The lowest energy per electron in the pair-hopping model on the square lattice with flux π

Spin-½ electrons move on an infinite two-dimensional lattice with sites A and B in each cell. Each cell's bonds, with the far end's cell offset in brackets, are of two types:
  α: A–B, B–A(1,0), with t = 1
  β: A–A(0,1), with t = 1; B–B(0,1), with t = −1
Each site has four bonds.

  H = Σ_bonds [−t T_ij − W P_ij],

with T_ij = Σ_σ (c†_iσ c_jσ + h.c.), n_i = n_i↑ + n_i↓ and P_ij = c†_i↑ c†_i↓ c_j↓ c_j↑ + h.c. Here W = 2. What is the least x = x_c for which H + xN ≥ 0 at every electron number N? Then −x_c is the infimum of the energy per electron.

Bounds are rounded outwards (lower ones down, upper ones up), and Lanczos's values of Δ up. Percentages come from the printed bounds.

A lower bound on x_c. A pair of energy Δ shows that x_c ≥ −Δ/2. At wave vector k the one-electron levels solve ε² − 4 − 2 cos k₁ − 2 cos 2k₂ = 0. Apply c†_A↑ c†_A↓ + c†_B↑ c†_B↓, summed over the cells R with phase exp(ik·R) at k = (0, 0), to the empty lattice. Lanczos's recursion from this state has the diagonal elements −8, 0, 0, 0, 0 and squared couplings 16, 4, 12, 20/3. Two vectors give Δ = −4 − √(16 + 16) ≤ −9.6568, and further ones −9.7190, −9.7283 and −9.7291.
A larger basis has every configuration, up to translation, that H reaches in a few steps from a pair within one site. With 122 of them, the lowest Δ is about −9.729 at k = (0, 0), −5.292 at (0, π), −8.663 at (π/2, 0), −4.636 at (2π/3, 2π/3), −6.316 at (π, 0), −3.968 at (π, π/2) and −4.689 at (π, π). At k = (0, 0) the proved bounds are:
steps | configurations | x_c is at least
1 | 10 | 4.8284
2 | 26 | 4.8595
3 | 50 | 4.8641
4 | 82 | 4.8645
6 | 170 | 4.8646
Going on to 626 configurations adds nothing at this precision.
One electron at k = (0, 0) has energy at most −2.8284, so x_c ≥ 2.8284, which is no better.

An upper bound. Spread the terms of one cell of H + xN over equivalent places in a cluster operator h, or in several (I, II, …). The whole is then a positive sum of symmetric copies of these, so if the empty state is lowest in each, it is an exact ground state. The table has the least x for which this was proved, with each type of term's total shared equally and with the shares optimized. In equal sharing, each of several clusters counts once for every symmetric copy that it has per cell. All sites are equivalent. Symmetries may change signs of c, so within a type a hopping on a bond of opposite t counts with a minus sign. Sites are named by position, so B10 is site B of cell (1,0).
row | sites | bonds | equal weights | optimized | excess over 4.8646 | seconds
(a) | A00 B00; A00 A01 | 1α; 1β | 6.473 | 6.473 | 33% | <0.1
(b) | A00 B00 A01 | 1α 1β | 6.511 | 6.051 | 24% | <0.1
(c) | A00 B00 A01 B01 | 2α 2β | 5.465 | 5.465 | 12% | <0.1
(d) | A00 B00 B01 A10 | 2α 1β | 7.490 | 5.818 | 20% | <0.1
(e) | A00 B00 A01 B01 A02 | 2α 3β | 5.974 | 5.363 | 10% | 0.1
(f) | B00 A01 B01 B02 A11 | 2α 2β | 7.360 | 5.613 | 15% | <0.1
(g) | A00 B00 A01 B01 A02 B02 | 3α 4β | 5.481 | 5.269 | 8.3% | 0.2
(h) | A00 B00 A01 B01 B02 A11 | 3α 3β | 6.312 | 5.271 | 8.4% | 0.2
(i) | A00 B00 A01 B01 A02 B02 A11 | 4α 4β | 5.899 | 5.166 | 6.2% | 0.8
(j) | B00 A01 B01 A02 B02 B03 A11 A12 | 4α 5β | 6.308 | 5.119 | 5.2% | 3

Row (a), with sites numbered from 1 as listed, has bonds α 12 in I and β 12 in II. At x = 6.48, take
  h on I = −2 T_12 − 4 P_12 + 6.48(n_1 + n_2)/2.
  h on II = −2 T_12 − 4 P_12 + 6.48(n_1 + n_2)/2.
With 1, 2, … electrons the lowest levels are all positive: about 1.24, 0.008, 7.72, 12.96 on I; 1.24, 0.008, 7.72, 12.96 on II. So x_c ≤ 6.48. The table's 6.473 has a separate certificate, not shown, with less rounded coefficients.

Row (b) has bonds α 12, β 13. At x = 6.06, take
  h = −2 T_12 − 2 T_13 − 4 P_12 − 4 P_13 + 6.39 n_1 + 2.865 n_2 + 2.865 n_3.
The levels are all positive: about 1.29, 0.01, 3.45, 5.61, 16.28, 24.24. So x_c ≤ 6.06. The table's 6.051 has a separate certificate.

Row (e) has bonds α 12 34, β 13 24 35. At x = 5.37, take
  h = −0.625 T_12 − 1.375 T_34 − 1.037 T_13 + 0.515 T_24 − 0.448 T_35 + 0.217 P_12 − 4.217 P_34 − 4.21 P_13 + 0.083 P_24 + 0.127 P_35 + 2.566 n_1 + 0.288 n_2 + 5.083 n_3 + 2.749 n_4 + 0.054 n_5.
The levels are all positive: about 0.003, 0.006, 0.04, 0.07, 0.36, 0.55, 4.13, 6.05, 15.47, 21.48. So x_c ≤ 5.37. The table's 5.363 has a separate certificate.

Row (g) has bonds α 12 34 56, β 13 24 35 46. At x = 5.27, take
  h = −0.608(T_12 + T_56)/2 − 1.392 T_34 − (T_13 + T_35)/2 + (T_24 + T_46)/2 + 0.215(P_12 + P_56)/2 − 4.215 P_34 − 2(P_13 + P_35)/2 − 2(P_24 + P_46)/2 + 1.39(n_1 + n_5)/2 + 1.39(n_2 + n_6)/2 + 3.88 n_3 + 3.88 n_4.
The levels are all positive: about 0.29, 0.001, 0.54, 0.64, 1.43, 1.76, 2.81, 3.64, 6.15, 7.45, 15.71, 21.08. So x_c ≤ 5.27. The table's 5.269 has a separate certificate.

Row (j) is best, and equal weights reach only 5.465. Result: 4.8646 ≤ x_c ≤ 5.119. So no larger complex can lie more than 0.2544 per electron below the best of the trial states. The upper bound comes from row (j), by a separate certificate that is not shown.